Frustrating spins 5/2 on a fan of 4 triangles

All 6 sites have spin s = 5/2. H = Σ J Sᵢ·Sⱼ over 9 bonds:
J = 2 on 1–2, 4–5
J = 1 on 2–3, 2–6, 3–4, 4–6
J = x on 1–6, 3–6, 5–6
As x rises from 0, bound the first point x* at which the ground state's total spin changes.

Bounds are rounded outwards (lower ones down, upper ones up), and the intercepts and slopes of the states' lines are rounded up. Percentages come from the printed bounds.

Write H = A + xB. For x ≤ 0, Lieb–Mattis applies to the sublattices {1,3,5,6} and {2,4}, of spins 4×5/2 = 10 and 2×5/2 = 5, so S = 5. Let E be the lowest energy with S = 5, and F that of the other 15 sectors. Certified diagonalization (0.4 s) gives, at x = 0:
S | multiplets | energy ≥ | slope ⟨B⟩ ≤
1 | 315 | −42.316 | 6.596
2 | 475 | −46.558 | 9.561
3 | 575 | −50.386 | 12.498
4 | 609 | −53.858 | 15.407
5 | 581 | −57.043 | 18.320
6 | 505 | −50.770 | 18.387
7 | 405 | −43.507 | 18.440
8 | 300 | −35.248 | 18.489
The 8 sectors left out have energy ≥ −38.230.

Split B into solvable pieces, with S(…) summing spins:
  S₆·S(1,3,5) ≥ −(5/2)×(15/2 + 1) = −21.25
So B ≥ −21.25. By Weyl, F ≥ −53.858 − 21.25x while E's state at x = 0 gives E ≤ −57.042 + 18.32x, so x* ≥ 3.184/39.57 ≥ 0.0804.

E and F are concave, so they lie above their chords and below their states' lines ⟨A⟩ + x⟨B⟩. The spin holds while one of E's lines is under F's chords, and has changed once one of F's lines is under E's chords. A coarse scan first finds the spin changed at x = 0.5, so start there.
x = 0.5: E ≥ −47.914 with line −57.003 + 18.18x, and F ≥ −47.968 (S = 4) with line −52.156 + 8.378x.
  −57.003 + 18.18x minus F's chord is −3.145 at 0 and 0.055 at 0.5, so x* ≥ 0.5×3.145/3.2 ≥ 0.4914.
  −52.156 + 8.378x minus E's chord is 4.887 at 0 and −0.053 at 0.5, so x* ≤ 0.5×4.887/4.94 ≤ 0.4947.
x = 0.493: E ≥ −48.0413 with line −57.0051 + 18.1824x, and F ≥ −48.0264 (S = 4) with line −52.1572 + 8.3792x.
  [0, 0.493] is safe: at worst, at 0.493, −48.041 < −48.027.
  −57.0051 + 18.1824x minus F's chord is −0.0147768 at 0.493 and 0.0541 at 0.5, so x* ≥ 0.493 + 0.007×0.0147768/0.0688768 ≥ 0.4945.
  −52.1572 + 8.3792x minus E's chord is 0.0150456 at 0.493 and −0.0536 at 0.5, so x* ≤ 0.493 + 0.007×0.0150456/0.0686456 ≤ 0.4946.

So 0.4945 ≤ x* ≤ 0.4946. The width is 0.020% of the lower end, and Weyl's bound reached 16% of that end. Classical spins start to cant near 0.500. Further diagonalization finds a ground state with S = 4 at x = 0.496 and 0.5; S = 0 at x = 1, 1.5, 2, 3, 5 and 10.